Positive operators on three qubits: is (A + B)² ≥ A²?

X, Y, Z are Pauli matrices, and a string is a product of them. Show that A and B are nonnegative, and decide whether (A + B)² ≥ A², as it would be for numbers.
  (a) A = 6 + 3X₂X₃ − 4Y₁Y₃; B = 6 + X₁X₂ − 4Y₁Y₂ + 3X₂X₃
  (b) A = 4 + 3X₂X₃ − Y₁Y₃; B = 4 − X₁X₂ − 2Y₁Y₂ − 2X₂X₃
  (c) A = 7 + 4X₂X₃ + 4Y₁Y₃; B = 6 − 4X₁X₂ − Y₁Y₂ − X₂X₃
  (d) A = 5 + 3X₂X₃ + Y₁Y₃; B = 7 + X₁X₂ − 3Y₁Y₂ − 3X₂X₃

Bounds are rounded outwards (lower ones down, upper ones up).

(a) A sum Σ aP of mutually anticommuting strings squares to Σ a², so it is at least −√(Σ a²). Splitting the terms into such groups,
  3X₂X₃ − 4Y₁Y₃ ≥ −√(9 + 16) = −5
and A ≥ 1. Likewise
  −4Y₁Y₂ + 3X₂X₃ ≥ −√(16 + 9) = −5
  X₁X₂ ≥ −1
and B ≥ 0. If A and B commuted, that would settle it. But AB − BA = −24iY₁Z₂X₃ + 8iZ₁X₂Y₃ + 24iY₁X₂Z₃.

Anticommuting pairs drop out of the symmetric product: AB + BA = 90 + 6X₁X₃ + 72X₂X₃ + 32Y₂Y₃ − 48Y₁Y₃ + 12X₁X₂ − 48Y₁Y₂, and B² = 62 + 8Z₁Z₂ + 6X₁X₃ + 12X₁X₂ − 48Y₁Y₂ + 36X₂X₃. The question is whether M = (A + B)² − A² = AB + BA + B² = 152 + 4H is nonnegative, where H = 3X₁X₃ + 27X₂X₃ + 8Y₂Y₃ − 12Y₁Y₃ + 6X₁X₂ − 24Y₁Y₂ + 2Z₁Z₂.

Take the state (unnormalized, with Z = 1 on ↑):
  5|↑↑↓⟩ − 2|↑↓↑⟩ + 2|↓↑↑⟩ − 4|↓↓↓⟩ on sites 1, 2 and 3, with ⟨X₁X₂⟩ = −48/49, ⟨X₁X₃⟩ = 36/49, ⟨Y₁Y₂⟩ = 32/49, ⟨Y₁Y₃⟩ = 4/49, ⟨Z₁Z₂⟩ = 33/49, ⟨X₂X₃⟩ = −36/49, ⟨Y₂Y₃⟩ = −4/49
This gives ⟨H⟩ = 3·(36/49) + 27·(−36/49) + 8·(−4/49) − 12·(4/49) + 6·(−48/49) − 24·(32/49) + 2·(33/49) = −1934/49 ≤ −39.4693. Then ⟨M⟩ = 152 + 4·(−1934/49) = −288/49 ≤ −5.8775, so the inequality is false. M's least eigenvalue (uncertified) is about −6.134.

(b) Grouping the terms,
  3X₂X₃ − Y₁Y₃ ≥ −√(9 + 1) = −√10
and A ≥ 4 − √10 ≥ 0.83. Likewise
  −2Y₁Y₂ − 2X₂X₃ ≥ −√(4 + 4) = −2√2
  −X₁X₂ ≥ −1
and B ≥ 3 − 2√2 ≥ 0.17. But AB − BA = −12iY₁Z₂X₃ − 2iZ₁X₂Y₃ − 4iY₁X₂Z₃.

Now AB + BA = 20 − 6X₁X₃ + 8X₂X₃ + 4Y₂Y₃ − 8Y₁Y₃ − 8X₁X₂ − 16Y₁Y₂, and B² = 25 − 4Z₁Z₂ + 4X₁X₃ − 8X₁X₂ − 16Y₁Y₂ − 16X₂X₃. The question is whether M = AB + BA + B² = 45 + 2H is nonnegative, where H = −X₁X₃ − 4X₂X₃ + 2Y₂Y₃ − 4Y₁Y₃ − 8X₁X₂ − 16Y₁Y₂ − 2Z₁Z₂.

Take the state:
  2|↑↑↓⟩ + 6|↑↓↑⟩ − 3|↑↓↓⟩ + 6|↓↑↑⟩ − 3|↓↑↓⟩ − |↓↓↑⟩ on sites 1, 2 and 3, with ⟨X₁X₂⟩ = ⟨Y₁Y₂⟩ = 18/19, ⟨X₁X₃⟩ = ⟨Y₁Y₃⟩ = ⟨X₂X₃⟩ = ⟨Y₂Y₃⟩ = 6/19, ⟨Z₁Z₂⟩ = −17/19
This gives ⟨H⟩ = −6/19 − 4·(6/19) + 2·(6/19) − 4·(6/19) − 8·(18/19) − 16·(18/19) − 2·(−17/19) = −440/19 ≤ −23.1578. Then ⟨M⟩ = 45 + 2·(−440/19) = −25/19 ≤ −1.3157, so the inequality is false. M's least eigenvalue is about −1.336.

(c) Grouping the terms,
  4X₂X₃ + 4Y₁Y₃ ≥ −√(16 + 16) = −4√2
and A ≥ 7 − 4√2 ≥ 1.34. Likewise
  −Y₁Y₂ − X₂X₃ ≥ −√(1 + 1) = −√2
  −4X₁X₂ ≥ −4
and B ≥ 2 − √2 ≥ 0.58. But AB − BA = −8iY₁Z₂X₃ + 32iZ₁X₂Y₃ + 8iY₁X₂Z₃.

Now AB + BA = 76 − 32X₁X₃ + 34X₂X₃ − 8Y₂Y₃ + 48Y₁Y₃ − 56X₁X₂ − 14Y₁Y₂, and B² = 54 − 8Z₁Z₂ + 8X₁X₃ − 48X₁X₂ − 12Y₁Y₂ − 12X₂X₃. The question is whether M = AB + BA + B² = 130 + 2H is nonnegative, where H = −12X₁X₃ + 11X₂X₃ − 4Y₂Y₃ + 24Y₁Y₃ − 52X₁X₂ − 13Y₁Y₂ − 4Z₁Z₂.

Take the state:
  |↑↑↓⟩ − 7|↑↓↑⟩ − |↑↓↓⟩ − 6|↓↑↑⟩ − |↓↑↓⟩ − 2|↓↓↓⟩ on sites 1, 2 and 3, with ⟨X₁X₂⟩ = 41/46, ⟨X₁X₃⟩ = 4/23, ⟨Y₁Y₂⟩ = 45/46, ⟨Y₁Y₃⟩ = −10/23, ⟨Z₁Z₂⟩ = −41/46, ⟨X₂X₃⟩ = 5/46, ⟨Y₂Y₃⟩ = −19/46
This gives ⟨H⟩ = −12·(4/23) + 11·(5/46) − 4·(−19/46) + 24·(−10/23) − 52·(41/46) − 13·(45/46) − 4·(−41/46) = −1499/23 ≤ −65.1739. Then ⟨M⟩ = 130 + 2·(−1499/23) = −8/23 ≤ −0.3478, so the inequality is false. M's least eigenvalue is about −0.781.

(d) Grouping the terms,
  3X₂X₃ + Y₁Y₃ ≥ −√(9 + 1) = −√10
and A ≥ 5 − √10 ≥ 1.83. Likewise
  −3Y₁Y₂ − 3X₂X₃ ≥ −√(9 + 9) = −3√2
  X₁X₂ ≥ −1
and B ≥ 6 − 3√2 ≥ 1.75. But AB − BA = −18iY₁Z₂X₃ − 2iZ₁X₂Y₃ + 6iY₁X₂Z₃.

Now AB + BA = 52 + 6X₁X₃ + 12X₂X₃ − 6Y₂Y₃ + 14Y₁Y₃ + 10X₁X₂ − 30Y₁Y₂, and B² = 68 + 6Z₁Z₂ − 6X₁X₃ + 14X₁X₂ − 42Y₁Y₂ − 42X₂X₃. The question is whether M = AB + BA + B² = 120 + 2H is nonnegative, where H = −15X₂X₃ − 3Y₂Y₃ + 7Y₁Y₃ + 12X₁X₂ − 36Y₁Y₂ + 3Z₁Z₂.

Grouping again,
  12X₁X₂ + 7Y₁Y₃ ≥ −√(144 + 49) = −√193
  3Z₁Z₂ − 3Y₂Y₃ ≥ −√(9 + 9) = −3√2
  −36Y₁Y₂ − 15X₂X₃ ≥ −√(1296 + 225) = −39
So M ≥ 42 − 6√2 − 2√193 ≥ 5.729, and here the inequality holds. M's least eigenvalue is about 22.101.